Two atoms in a one-dimensional trap with a point barrier

Atoms A and B of masses 1 and 1 move on a continuous line, each in a harmonic trap with ħ = ω = 1, at whose centre sits a fixed point barrier C. Pairs repel by gδ(x − x′), with g(AB) = 1, g(AC) = 2 and g(BC) = 3. E is the lowest level of even parity.

Bounds are rounded outwards (lower ones down, upper ones up); a tiny safety margin can shift even round values. Gaps come from the printed numbers.

In mass-scaled coordinates this is a plane oscillator, where a pair of reduced mass μ makes a δ line of strength γ = g√μ: 1√(1/2) = 0.70711 for AB, 2√1 = 2.0000 for AC and 3√1 = 3.0000 for BC. Each ordering fills a wedge of angle φ, with cos²φ = (1/2) × 1/1² = 1/2 (45.00°) for BAC, cos²φ = (1/2) × 1/1² = 1/2 (45.00°) for ABC and φ = 90° for ACB. Free levels are 1, 3, 3, 3, 5, 5, 5, 5, …, and hard cores on all three pairs give 1 + 180°/90.00° in ACB, so 1 ≤ E ≤ 3.

In the free state with (0, 0) quanta along and across AB, √π V = 0.70711 + 2.0000 + 3.0000 ≈ 5.707, so first order estimates 1 + 5.707/√π = 4.220, beyond even the hard-core value.

Weinstein weakens each line by letting it act on only n Hermite modes. With G their free resolvent, each negative eigenvalue of 1/γ + G(ε) is a level lifted above ε. Take ε = 2.18 and the mode exp(−x²/2), which leaves 1.68 for the motion across. On one line G = Γ(−0.59)/2Γ(−0.09) = 0.1555. Between lines √π G = Σⱼ C(2j, j) 4⁻ʲ cos²ʲφ/(2j + 1 − ε):
AB and AC: −1/1.18 + (1/4)/0.82 + (3/32)/2.82 + (5/128)/4.82 + (35/2048)/6.82 + …, so the whole series gives G = −0.2806
AB and BC: −1/1.18 + (1/4)/0.82 + (3/32)/2.82 + (5/128)/4.82 + (35/2048)/6.82 + …, so G = −0.2806
AC and BC: −1/1.18, so G = −0.4781.
On AB, AC and BC, 1/γ + G = [[1.4142 + 0.1555, −0.2806, −0.2806], [−0.2806, 0.5000 + 0.1555, −0.4781], [−0.2806, −0.4781, 0.3333 + 0.1555]], with eigenvalues −0.012, 1.06 and 1.67. Of one free level under 2.18, none can stay, so E ≥ 2.18. At 2.23, [[1.614, −0.250, −0.250], [−0.250, 0.700, −0.459], [−0.250, −0.459, 0.533]] lifts zero of one, too few.

Rayleigh–Ritz with polynomials in each wedge's polar coordinates gives upper bounds. Gaps are relative to the shift from 1, about 1.45.
n | trial functions | lower | upper | gap | time
1 | 7 | 2.18 | 2.51 | 23% | 0.10 s
2 | 19 | 2.420 | 2.451 | 2.1% | 80 ms
4 | 61 | 2.4433 | 2.4486 | 0.37% | 0.13 s
8 | 127 | 2.4472 | 2.4486 | 0.097% | 0.18 s
16 | 271 | 2.44814 | 2.44855 | 0.028% | 0.42 s
32 | 433 | 2.44841 | 2.44855 | 0.0097% | 0.87 s
So 2.44841 ≤ E ≤ 2.44855. Eight modes give 2.271 without AB (whose trial ⟨V⟩ is 0.098), 1.882 without AC (whose trial ⟨V⟩ is 0.249) and 1.798 without BC (whose trial ⟨V⟩ is 0.209).

The same methods enclose the other low levels of this symmetry.
level | free | bounds (lower at n = 8) | all cores hard
second | 3 | [3.30608, 3.30619] | 1 + 180°/45.00° ≈ 5.000 in BAC
third | 3 | [4.136200, 4.136207] | 1 + 180°/45.00° ≈ 5.000 in ABC
fourth | 3 | [4.3163, 4.3203] | 3 + 180°/90.00° ≈ 5.000 in ACB
fifth | 5 | [5.000000, 5.000001] | 1 + 360°/90.00° ≈ 5.000 in ACB
sixth | 5 | [5.26394, 5.26416] | 3 + 180°/45.00° ≈ 7.000 in BAC

Scaling all couplings:
g(AB), g(AC), g(BC) | lower at n = 16 | upper
0.1, 0.2, 0.3 | 1.2910196 | 1.2910292
0.5, 1, 1.5 | 2.02337 | 2.02363
2, 4, 6 | 2.74380 | 2.74413
10, 20, 30 | 2.95301 | 2.95319